Casimir bounds for Mn₈Ni₇ as a centred cube with capped faces and no cube edges

Sites 1, 2, 3, 6, 7, 8, 15 are Ni²⁺ (s = 1); sites 4, 5, 9…14 are Mn²⁺ (s = 5/2). H = Σ J Sᵢ·Sⱼ over 32 bonds (model values, cm⁻¹):
J = 10 on 1–15, 2–15, 3–15, 6–15, 7–15, 8–15
J = 8 on 1–9, 1–11, 1–13, 2–10, 2–11, 2–13, 3–9, 3–12, 3–13, 4–15, 5–15, 6–10, 6–11, 6–14, 7–9, 7–12, 7–14, 8–10, 8–12, 8–14
J = 1 on 4–10, 4–12, 4–13, 5–9, 5–11, 5–14
Bound E₀, the lowest of its 3.7×10⁹ energies, by splitting H into solvable pieces.

Bounds, including those in the coupled state's steps, are rounded outwards (lower ones down, upper ones up). Gaps, the slack and its shares come from the printed numbers.

If H is a sum of pieces, E₀ is at least the sum of their lowest eigenvalues. S(A) sums the spins on the sites A, so S(A)² = Σ s(s+1) + 2Σ Sᵢ·Sⱼ. Two such spins of sizes a and b, coupled to c (written a ⊗ b → c), have S(A)·S(B) = [c(c+1) − a(a+1) − b(b+1)]/2. Images are under the 12 symmetries generated by (2 3)(6 7)(9 11)(10 12) and (1 2)(3 6)(4 5)(7 8)(9 10)(11 13)(12 14).

Minimizing each bond, E₀ ≥ −20×8×1×(5/2 + 1) − 6×10×1×(1 + 1) − 6×(5/2)×(5/2 + 1) = −732.5. That would need S₁₅·S(1…8) = −6×2 − 2×3.5 = −19, below its minimum −12.

A star is a site with some of its neighbours. A linear program shares the couplings among stars:
  8 S₁·S(9,11,13,15) ≥ −8×1×(17/2 + 1) = −76 [6 images]
  S₄·S(10,12,13,15) ≥ −(5/2)×(17/2 + 1) = −23.75; likewise S₅·S(9,11,14,15)
  S₁₅·S(1,2,4,5) ≥ −1×(7 + 1) = −8 [6 images]
  S₁₅·S(4,5) ≥ −1×(5 + 1) = −6
Pairs in several pieces get their full J: 8 + 2×1 = 10 on 1–15; 8×1 = 8 on 4–15 (and pairs equivalent by symmetry). So E₀ ≥ −6×76 − 2×23.75 − 6×8 − 6 = −557.5. Bicliques such as S(9,15)·S(1,3,5,7) gain nothing.

Any state's mean energy bounds E₀ from above. A collinear state with 9…15 down satisfies every bond and gives −20×20 − 6×10 − 6×6.25 = −497.5. In a coupled state Sᵢ acts as gᵢS(A) (projection theorem), with g = 1 at first. Joining A to B adds the energy K times the product S(A)·S(B), where K = Σ J gᵢgⱼ over the bonds between them:
  Align S(1,5,7) to 9/2: g = 2/9 for s = 1 and 5/9 for s = 5/2.
  Align S(3,4) to 7/2: g = 2/7 for s = 1 and 5/7 for s = 5/2.
  Align S(10,12,14,15) to 17/2: g = 2/17 for s = 1 and 5/17 for s = 5/2.
  S₈ with S(10,12,14,15), 1 ⊗ 17/2 → 15/2: product (63.75 − 2 − 80.75)/2 = −9.5, K = 3×8×(5/17) + 10×(2/17) = 140/17, energy −1330/17; g scales by (2 − 9.5)/63.75 = −2/17 and 19/17.
  S(8,10,12,14,15) with S₁₁, 15/2 ⊗ 5/2 → 10: product (110 − 63.75 − 8.75)/2 = 18.75, K = 0, energy 0; g scales by (63.75 + 18.75)/110 = 3/4 and 1/4.
  S₆ with S(8,10,11,12,14,15), 1 ⊗ 10 → 9: product (90 − 2 − 110)/2 = −11, K = 2×8×(285/1156) + 8×(1/4) + 10×(57/578) = 2003/289, energy < −76.238; g scales by (2 − 11)/90 = −1/10 and 11/10.
  S(6,8,10,11,12,14,15) with S₁₃, 9 ⊗ 5/2 → 23/2: product (143.75 − 90 − 8.75)/2 = 22.5, K = 0, energy 0; g scales by (90 + 22.5)/143.75 = 18/23 and 5/23.
  S₂ with S(6,8,10…15), 1 ⊗ 23/2 → 21/2: product (120.75 − 2 − 143.75)/2 = −12.5, K = 8×(5643/26588) + 8×(99/460) + 8×(5/23) + 10×(5643/66470) > 6.00773, energy < −75.096; g scales by (2 − 12.5)/120.75 = −2/23 and 25/23.
  S(2,6,8,10…15) with S₉, 21/2 ⊗ 5/2 → 13: product (182 − 120.75 − 8.75)/2 = 26.25, K = 0, energy 0; g scales by (120.75 + 26.25)/182 = 21/26 and 5/26.
  S(1,5,7) with S(2,6,8…15), 9/2 ⊗ 13 → 17/2: product (80.75 − 24.75 − 182)/2 = −63, K > 2.99929, energy < −188.955; g scales by (24.75 − 63)/80.75 = −9/19 and 28/19.
  S(1,2,5…15) with S(3,4), 17/2 ⊗ 7/2 → 5: product (30 − 80.75 − 15.75)/2 = −33.25, K > 3.45291, energy < −114.809.
So E₀ ≤ −1330/17 − 76.238 − 75.096 − 188.955 − 114.809 < −533.33, with S = 5.

method | certified E₀ | relative gap to −547.04
32 bonds | ≥ −732.50 | 34%
+ 401 stars | ≥ −557.50 | 1.9%
+ 90 bicliques | ≥ −557.50 | 1.9%
+ mixtures of S(A)², S(B)², S(A)·S(B) on pairs, ≤ 6 connected sites, stars or bicliques (0.2 s) | ≥ −557.50 | 1.9%
SDP, ⟨O†O⟩ ≥ 0 for O linear in the spins (18 moments, <0.1 s) | ≥ −841.83 | 54%
SDP, O quadratic (600 moments, 0.7 s) | ≥ −547.51 | 0.086%
collinear | ≤ −497.50 | 9.1%
coupled | ≤ −533.33 | 2.5%
matrix-product state (80 multiplets kept, S = 5, 4 s) | ≤ −547.04 | 0

Uncertified ⟨Sᵢ·Sⱼ⟩, averaged over images, in the matrix-product state (coupled state in brackets): −2.77 (−2.69) on 1–9, −2.79 (−2.69) on 1–13, −1.04 (−1.07) on 1–15, −6.67 (−6.60) on 4–10, −2.77 (−2.61) on 4–15. The last split's slack, −547.04 + 557.5 = 10.46, divides among its pieces by how far their means in that state (from unrounded correlations) exceed their minima:
piece | mean | minimum | share with images
8 S₁·S(9,11,13,15) | −75.04 | −76 | 55%
S₁₅·S(1,2,4,5) | −7.61 | −8 | 22%
S₄·S(10,12,13,15) | −22.79 | −23.75 | 18%
S₁₅·S(4,5) | −5.54 | −6 | 4%
Rounding makes the shares total 99%.